Zero-energy scattering off a soft barrier

(a) In three dimensions H = −∇² + V (ħ²/2m = 1), with V = 60 − 20r² for r < 1 and V = 0 beyond. The regular zero-energy solution with ℓ = 0 has the radial part 1 − a/r outside. Enclose a.
(b) The regular zero-energy solution with ℓ = 1 has the radial part r(1 − a/r³) outside. The rest is as in (a).
(c) The regular zero-energy solution with ℓ = 2 has the radial part r²(1 − a/r⁵) outside. The rest is as in (a).

Bounds are rounded outwards (lower ones down, upper ones up). Gaps and percentages come from the rounded numbers as printed.

(a) Write that part as f. Then f + Kf = 1, where K takes each rⁿ in Vf to (n + 3 − rⁿ⁺²)/((n + 2)(n + 3)). K is positive for the product (f, g) = ∫Vfg r²dr, and a = (1, (1 + K)⁻¹1). The Born terms are mₖ = (1, Kᵏ1).

m₀ = (1, 1) = 20 − 4 = 16. As K ≥ 0, a ≤ 16.

K1 = 25 − 10r² + r⁴, so m₁ = (1, K1) = 500 − 220 + 260/7 − 20/9 = 19840/63. Schwinger's a ≥ 2(1, g) − (g, (1 + K)g) with constant g gives a ≥ m₀²/(m₀ + m₁) = 16²/(20848/63) = 1008/1303 > 0.773.

m₂ = (K1, K1) = 12500 − 8500 + 19000/7 − 1400/3 + 460/11 − 20/13 = 18882560/3003. The same step on m₀ − a = (1, K(1 + K)⁻¹1) gives a ≤ m₀ − m₁²/(m₁ + m₂) = 16 − (19840/63)²/(59484800/9009) < 0.980.

So 0.773 ≤ a ≤ 0.980, a gap of 24% of a itself. Numerically (uncertified) a ≈ 0.8471. On the same scale the lower bound misses it by 8.7%, and the upper bounds 16.000 and 0.980 by 1789% and 16%. The partial sums of the Born series Σ(−1)ᵏmₖ are 16.0, −299 and 5989, and it diverges, since its terms have begun to grow.

(b) Write that part as rf. Then f + Kf = 1, where K takes each rⁿ in Vf to ((n + 5)/3 − rⁿ⁺²)/((n + 2)(n + 5)). K is positive for the product (f, g) = (1/3)∫Vfg r⁴dr, and a = (1, (1 + K)⁻¹1).

m₀ = (1, 1) = 4 − 20/21 = 64/21. As K ≥ 0, a ≤ 64/21 < 3.048.

K1 = 25/3 − 6r² + 5r⁴/7, so m₁ = (1, K1) = 100/3 − 1580/63 + 380/63 − 100/231 = 3200/231. Schwinger's a ≥ 2(1, g) − (g, (1 + K)g) with constant g gives a ≥ m₀²/(m₀ + m₁) = (64/21)²/(3904/231) = 704/1281 > 0.549.

m₂ = (K1, K1) = 2500/9 − 9500/27 + 34120/189 − 30920/693 + 3300/637 − 100/441 = 12636160/189189. The same step on m₀ − a = (1, K(1 + K)⁻¹1) gives a ≤ m₀ − m₁²/(m₁ + m₂) = 64/21 − (3200/231)²/(15256960/189189) < 0.669.

So 0.549 ≤ a ≤ 0.669, a gap of 20% of a itself. Numerically (uncertified) a ≈ 0.6110. On the same scale the lower bound misses it by 10%, and the upper bounds 3.048 and 0.669 by 399% and 9.5%. The partial sums of the Born series Σ(−1)ᵏmₖ are 3.05, −10.8 and 56.0, and it diverges, since its terms have begun to grow.

(c) Write that part as r²f. Then f + Kf = 1, where K takes each rⁿ in Vf to ((n + 7)/5 − rⁿ⁺²)/((n + 2)(n + 7)). K is positive for the product (f, g) = (1/5)∫Vfg r⁶dr, and a = (1, (1 + K)⁻¹1).

m₀ = (1, 1) = 12/7 − 4/9 = 80/63. As K ≥ 0, a ≤ 80/63 < 1.270.

K1 = 5 − 30r²/7 + 5r⁴/9, so m₁ = (1, K1) = 60/7 − 500/63 + 500/231 − 20/117 = 23680/9009. Schwinger's a ≥ 2(1, g) − (g, (1 + K)g) with constant g gives a ≥ m₀²/(m₀ + m₁) = (80/63)²/(35120/9009) = 11440/27657 > 0.413.

m₂ = (K1, K1) = 300/7 − 4300/63 + 67400/1617 − 67400/5733 + 860/567 − 100/1377 = 2744320/459459. The same step on m₀ − a = (1, K(1 + K)⁻¹1) gives a ≤ m₀ − m₁²/(m₁ + m₂) = 80/63 − (23680/9009)²/(304000/35343) < 0.467.

So 0.413 ≤ a ≤ 0.467, a gap of 12% of a itself. Numerically (uncertified) a ≈ 0.4471. On the same scale the lower bound misses it by 7.6%, and the upper bounds 1.270 and 0.467 by 184% and 4.5%. The partial sums of the Born series Σ(−1)ᵏmₖ are 1.27, −1.36 and 4.61, and it diverges, since its terms have begun to grow.